Exactly solvable pieces for the SU(3) Heisenberg model on a modulated square lattice, J = (1/2, 1, 1/4, 1/3)

SU(3) spins, each with three colours, sit on an infinite square lattice with a periodic pattern of couplings. Its 2D cell has four sites (A1, A2, B1, B2), and B2(−1,0) is B2 shifted by (−1,0) cells. Each cell's eight bonds form four symmetry classes:
class 1, J₁ = 1/2: A1–A2 (making dimers)
class 2, J₂ = 1: B1–B2, B1–B2(−1,0) (making chains)
class 3, J₃ = 1/4: A1–A2(−1,0) (making dimers)
class 4, J₄ = 1/3: A1–B1, A1–B2(−1,−1), A2–B1(0,−1), A2–B2 (making chains)
H = Σ J Pᵢⱼ counts each bond once, and Pᵢⱼ swaps two sites' colours. Bound the ground-state energy per site, e.

Decimal bounds are rounded outwards (lower ones down, upper ones up). Gaps and percentages come from the printed numbers.

Let pₖ be the mean of ⟨P⟩ over class k. The classes have 1/4, 1/2, 1/4 and 1 bonds per site, so e = (1/8)p₁ + (1/2)p₂ + (1/16)p₃ + (1/3)p₄. An operator inequality on a small piece, averaged over its symmetry copies, constrains p₁, p₂, p₃ and p₄ in any state. Minimizing e under such constraints gives a lower bound. A piece's sites are numbered as listed. The sum C of all swaps within a set equals Σ (column − row) over the boxes of its Young diagram, which has at most three rows, and subsets' diagrams combine by the Littlewood–Richardson rule. Diagrams are given by row lengths, in the order of the C terms.

Single bonds allow −1 ≤ p₁, p₂, p₃, p₄ ≤ 1, so e ≥ −49/48, with the optimum p = (−1, −1, −1, −1).

Stars.
(a) On the three-arm star {A1, A2, B1, A2(−1,0)}, P₁₂+P₁₃+P₁₄ = C(1…4) − C(2…4) has minimum −2, at [2,1,1] [2,1] (C = −2, 0), and next −1, at [3,1] [3] (C = 2, 3). Its bonds 1–2 (class 1), 1–4 (class 3) and 1–3 (class 4) give p₁ + p₃ + p₄ ≥ −2, which the last optimum's −3 violates.
(b) The three-arm star {B1, A1, B2, B2(−1,0)} has the levels of (a). Its bonds 1–3, 1–4 (class 2) and 1–2 (class 4) give 2p₂ + p₄ ≥ −2, which the last optimum's −3 violates.
(c) On the four-arm star {B1, A1, B2, A2(0,1), B2(−1,0)}, P₁₂+P₁₃+P₁₄+P₁₅ = C(1…5) − C(2…5) has minimum −2, at [2,2,1] [2,2] (C = −2, 0) and [3,1,1] [3,1] (C = 0, 2), and next −1, at [4,1] [4] (C = 5, 6). Its bonds 1–3, 1–5 (class 2) and 1–2, 1–4 (class 4) give 2p₂ + 2p₄ ≥ −2, which the last optimum's −4 violates.
By p₁ ≥ −1, (a), (b) and (c), e = (1/16)p₁ + (1/16)(p₁ + p₃ + p₄) + (11/48)(2p₂ + p₄) + (1/48)(2p₂ + 2p₄) ≥ −1/16 − 1/8 − 11/24 − 1/24 = −11/16, now at p = (−1, −1, −1, 0).

Complete multipartite pieces.
(d) On the square {A1, B2, A2, B1} (opposite corners first), P₁₃+P₁₄+P₂₃+P₂₄ = C(1…4) − C(3,4) − C(1,2) has minimum −2, at [2,1,1] [2] [1,1] (C = −2, 1, −1) and [2,2] [2] [2] (C = 0, 1, 1), up to swapping like groups of sites, and next 0, for example at [2,1,1] [1,1] [1,1] (C = −2, −1, −1). Its bonds 1–3 (class 1), 2–4 (class 2) and 1–4, 2–3 (class 4) give p₁ + p₂ + 2p₄ ≥ −2, which the last optimum's −2 just meets.
They gain nothing, as p = (−1, −1, −1, 0) still satisfies both inequalities kept for these pieces. The other is p₂ + p₃ + 2p₄ ≥ −2, from equal weights on the square {A1, B2(−1,0), B1, A2(−1,0)} (opposite corners first).

Trial states give upper bounds.
A group of n sites, antisymmetrized in n colours, has P = −1 inside. Between groups of n and m sites with s colours in common, ⟨P⟩ = s/(nm).
Colour {A1, A2} with 1,2, {B1, B2(−1,0)} with 1,3, {B2, B1(1,0)} with 2,3, {A1(0,1), A2(0,1)} with 2,3, {B1(0,1), B2(−1,1)} with 1,2 and {A1(0,2), A2(0,2)} with 1,3, and repeat by (2,−1) and (1,1). Then p₁ = −1, p₂ = (3 × (−1) + 3 × 1/4)/6 = −3/8, p₃ = 1/4 and p₄ = 1/4, so e ≤ −41/192 < −0.2135.
Colour {A1, A2} with 1,2, {B1, B1(−1,0), B2(−1,0)} with 1,2,3, {B2, B1(1,0), B2(1,0)} with 1,2,3, {A1(0,1), A2(0,1)} with 1,3 and {A1(0,2), A2(0,2)} with 2,3, and repeat by (2,−1) and (1,1). Then p₁ = −1, p₂ = (4 × (−1) + 2 × 1/3)/6 = −5/9, p₃ = 1/4 and p₄ = 1/3, so e ≤ −53/192 < −0.2760.
Random colours have e = 49/144, and the second state gains 355/576 on that.

Each row keeps the pieces above it, except in the last column. Gaps run from the exact fractions above to the −53/192 of the second state, relative to that gain.
pieces added | inequalities kept for these pieces (the strongest for each left side) | e ≥ | gap | e ≥ from these and single bonds
single bonds | 8 | −1.0209 | 121% | −1.0209
stars | 12 | −0.6875 | 67% | −0.6875
complete multipartite pieces | 2 | −0.6875 | 67% | −0.6875
The last column also rests on:
  for complete multipartite pieces, e = (1/3)p₂ + (1/48)p₃ + (1/8)(p₁ + p₂ + 2p₄) + (1/24)(p₂ + p₃ + 2p₄) ≥ −1/3 − 1/48 − 1/4 − 1/12 = −11/16
Of the inequalities kept in all rows together, nine aren't printed above, as no bound in the table needs them.

So −0.6875 ≤ e ≤ −0.2760. The second state leaves slack 0 in p₁ ≥ −1, 19/12 in (a), 11/9 in (b) and 14/9 in (c). Multiplied by 1/16, 1/16, 11/48 and 1/48, that is 0%, 24%, 68% and 8% of the gap of 79/192. With e ≤ −53/192, single bonds and the lettered inequalities force p₂ ≤ 0.274.

With unweighted pieces alone, the bound depends on the number of colours as follows:
colours | inequalities that decide | e ≥
2 | 2p₂ ≥ −1 (two-arm star); p₁ + 2p₄ ≥ −1 (three-arm star); p₁ + p₃ + p₄ ≥ −1 (three-arm star); 2p₂ + p₄ ≥ −1 (three-arm star) | −3/8
3 | p₁ ≥ −1 (bond); p₁ + p₃ + p₄ ≥ −2 (three-arm star); 2p₂ + p₄ ≥ −2 (three-arm star); 2p₂ + 2p₄ ≥ −2 (four-arm star) | −11/16
4 | p₁ ≥ −1 (bond); p₂ ≥ −1 (bond); p₃ ≥ −1 (bond); 2p₂ + 2p₄ ≥ −3 (four-arm star) | −41/48
5, 6 or 8 | p₁ ≥ −1 (bond); p₂ ≥ −1 (bond); p₃ ≥ −1 (bond); p₄ ≥ −1 (bond) | −49/48